Slowest relaxation of exchange of single quanta between equally spaced levels

N particles react by
A + C ⇌ 2B, k = 4 forward, 2 back
A + D ⇌ B + C, k = 1 forward, 3 back
A + E ⇌ B + D, k = 6 forward, 4 back
B + D ⇌ 2C, k = 1 forward, 6 back
B + E ⇌ C + D, k = 9 forward, 12 back
C + E ⇌ 2D, k = 27 forward, 6 back
at rates k·nn′/N, or k·n(n − 1)/N for like reactants. Bound the master equation's least nonzero decay rate Δ, over all compositions, as N → ∞.

All bounds are rounded outwards (lower ones down, upper ones up). The percentage width comes from the printed bounds.

Write dp/dt = −Hp/N. Detailed balance holds at A:B:C:D:E = 2:2:1:3:2, so H is similar to a sum of positive terms hᵢⱼ, one for each pair of particles. It conserves n(B) + 2n(C) + 3n(D) + 4n(E). Two particles: H = [[4,−4], [−4,4]] on AC,BB; H = [[1,−3], [−1,3]] on AD,BC; H = [[6,−4,0], [−6,5,−12], [0,−1,12]] on AE,BD,CC; H = [[9,−12], [−9,12]] on BE,CD; H = [[27,−12], [−27,12]] on CE,DD; and H = 0 on any other pair. So a pair term has norm 39.

Upper bounds. The fractions obey a′ = −4ac − ad − 6ae + 2b² + 3bc + 4bd, b′ = 8ac + ad + 6ae − 4b² − 3bc − 5bd − 9be + 6c² + 12cd, c′ = −4ac + ad + 2b² − 3bc + 2bd + 9be − 12c² − 12cd − 27ce + 6d², d′ = −ad + 6ae + 3bc − 5bd + 9be + 6c² − 12cd + 54ce − 12d², e′ = −6ae + 4bd − 9be + 12cd − 27ce + 6d². Near an equilibrium, linear observables are eigenfunctions up to an error of order 1/√N, so each nonzero eigenvalue x of the linearized dynamics is at least Δ. Among the species present, its matrix is minus the Jacobian. For absent species it is instead minus the rate matrix of one such particle in that background, which counts as lost when a reaction leaves two of them. A search for equilibria with low x gave these examples. By composition A:B:C:D:E,
1:0:0:0:0 has [[0,0,0,0,0], [0,0,0,0,0], [0,0,4,0,0], [0,0,0,1,0], [0,0,0,0,6]], x²(x − 1)(x − 4)(x − 6) = 0, so Δ ≤ 1.
0:0:0:0:1 has [[6,0,0,0,0], [0,9,0,0,0], [0,0,27,0,0], [0,0,0,0,0], [0,0,0,0,0]], x²(x − 6)(x − 9)(x − 27) = 0, so Δ ≤ 6.
1296:216:18:9:1 has [[87,−954,4536,432,7776], [−159,1836,−10044,−432,−5832], [63,−837,6399,−1620,−1458], [3,−18,−810,2808,−10692], [6,−27,−81,−1188,10206]]/1540, so Δ ≤ 1.093.
2:2:1:3:2 has [[19,−23,2,−6,12], [−23,52,−58,−4,6], [1,−29,128,−30,9], [−9,−6,−90,96,−84], [12,6,18,−56,57]]/10, x²(1000x³ − 35200x² + 359580x − 1022637) = 0, so Δ ≤ 4.768.
1:2:2:12:16 has [[116,−62,−2,−7,6], [−124,226,−170,−15,12], [−4,−170,634,−125,36], [−84,−90,−750,323,−132], [96,96,288,−176,78]]/33, x²(11979x³ − 499851x² + 5412022x − 15952944) = 0, so Δ ≤ 4.920.

Lower bounds. H² sums products of pair terms that coincide (≥ 0), share one particle (T) or are disjoint (R ≥ 0). If T + tR ≥ κH for n particles and some fixed t, averaging over the n-subsets of N particles gives T + tR(n − 3)/(N − 3) ≥ κH(N − 2)/(n − 2). For large N the left side is at most H², so Δ ≥ κ/(n − 2). For n = 3, κ is the least generalized eigenvalue away from the zero mode. On the classes of connected states on which H acts:
AAC,ABB: H = [[8,−4], [−8,4]], T = [[32,−16], [−32,16]], κ = 4
AAD,ABC,BBB: H = [[2,−3,0], [−2,7,−12], [0,−4,12]], T = [[2,−15,36], [−10,59,−132], [8,−44,96]], κ² − 9κ − 4 = 0, κ = (9 − √97)/2
AAE,ABD,ACC,BBC: H = [[12,−4,0,0], [−12,6,−12,−6], [0,−1,20,−4], [0,−1,−8,10]], T = [[72,−28,0,24], [−84,37,−60,−24], [0,−5,224,−82], [12,−4,−164,82]], 7κ³ − 149κ² + 827κ − 1006 = 0, κ = 1.690
ABE,ACD,BBD,BCC: H = [[15,−12,−8,0], [−9,17,−4,−6], [−6,−4,14,−12], [0,−1,−2,18]], T = [[132,−100,−96,120], [−75,131,−8,−138], [−72,−8,130,−156], [15,−23,−26,174]], 71κ³ − 1838κ² + 15235κ − 40640 = 0, κ = 6.077
ACE,ADD,BBE,BCD,CCC: H = [[37,−12,−4,−4,0], [−27,14,0,−3,0], [−4,0,22,−12,0], [−6,−2,−18,20,−36], [0,0,0,−1,36]], T = [[588,−136,−132,−100,0], [−306,50,162,18,108], [−132,72,306,−236,432], [−150,12,−354,357,−1404], [0,2,18,−39,864]], κ = −4.752
ADE,BCE,BDD,CCD: H = [[7,−3,−8,0], [−1,39,−12,−24], [−6,−27,22,−12], [0,−9,−2,36]], T = [[36,90,−108,120], [30,810,−208,−1152], [−81,−468,290,156], [15,−432,26,876]], 19κ³ − 803κ² + 7050κ − 1608 = 0, κ = 0.2343
AEE,BDE,CCE,CDD: H = [[12,−4,0,0], [−12,14,−12,−24], [0,−1,66,−12], [0,−9,−54,36]], T = [[72,−60,0,96], [−180,222,540,−552], [0,45,2754,−732], [108,−207,−3294,1188]], κ³ − 63κ² + 807κ − 1611 = 0, κ = 2.445
BEE,CDE,DDD: H = [[18,−12,0], [−18,39,−36], [0,−27,36]], T = [[162,−432,432], [−648,1404,−1296], [486,−972,864]], (κ + 3)(κ − 36) = 0, κ = −3
CEE,DDE: H = [[54,−12], [−54,12]], T = [[1458,−324], [−1458,324]], κ = 27
That proves nothing.
For n = 4, t = 1, κ is the least generalized eigenvalue away from the zero mode. On the worst class of connected states on which H acts:
AACE,AADD,ABBE,ABCD,ACCC,BBBD,BBCC: H = [[47,−12,−4,−4,0,0,0], [−27,16,0,−3,0,0,0], [−8,0,28,−12,0,−12,0], [−12,−4,−18,25,−36,−12,−12], [0,0,0,−1,48,0,−4], [0,0,−6,−4,0,27,−12], [0,0,0,−1,−12,−3,28]], T + R = [[1376,−272,−196,−160,0,96,48], [−612,108,162,−3,108,36,36], [−392,144,634,−304,432,−384,240], [−480,−4,−456,636,−1872,−276,−300], [0,4,18,−52,1824,24,−260], [96,16,−192,−92,288,606,−408], [12,4,30,−25,−780,−102,644]], κ = −3.403
That proves nothing.

Lower bounds on Δ as n grows. Knabe's version uses only the n-particle gap ε and the pair term's norm, and the other columns are κ/(n − 2):
n | largest matrix | gap ε of H ≥ | Knabe (ε − 39)/(n − 2) | t = 0 | t = 1 | t = 100 | seconds
3 | 5 | 4 | none | fails (≈ −4.8) | fails (≈ −4.8) | fails (≈ −4.8) | 0.03
4 | 8 | 4.455 | none | fails (≈ −2.2) | fails (≈ −1.7) | none | 0.04
5 | 12 | 5.095 | none | fails (≈ −1.1) | fails (≈ −0.47) | 0.218 | 0.08
7 | 24 | 6.634 | none | fails (≈ −0.11) | 0.448 | 0.448 | 0.2
10 | 55 | 9.238 | none | 0.480 | 0.613 | 0.613 | 0.5
15 | 150 | 13.88 | none | 0.723 | 0.724 | 0.724 | 2

So 0.724 ≤ Δ ≤ 1, a width of 28% of the upper bound. A worst state (uncertified) at n = 15, t = 100 has mean composition 85:9:<1:5:1%, against 100:0:0:0:0% for the best equilibrium above.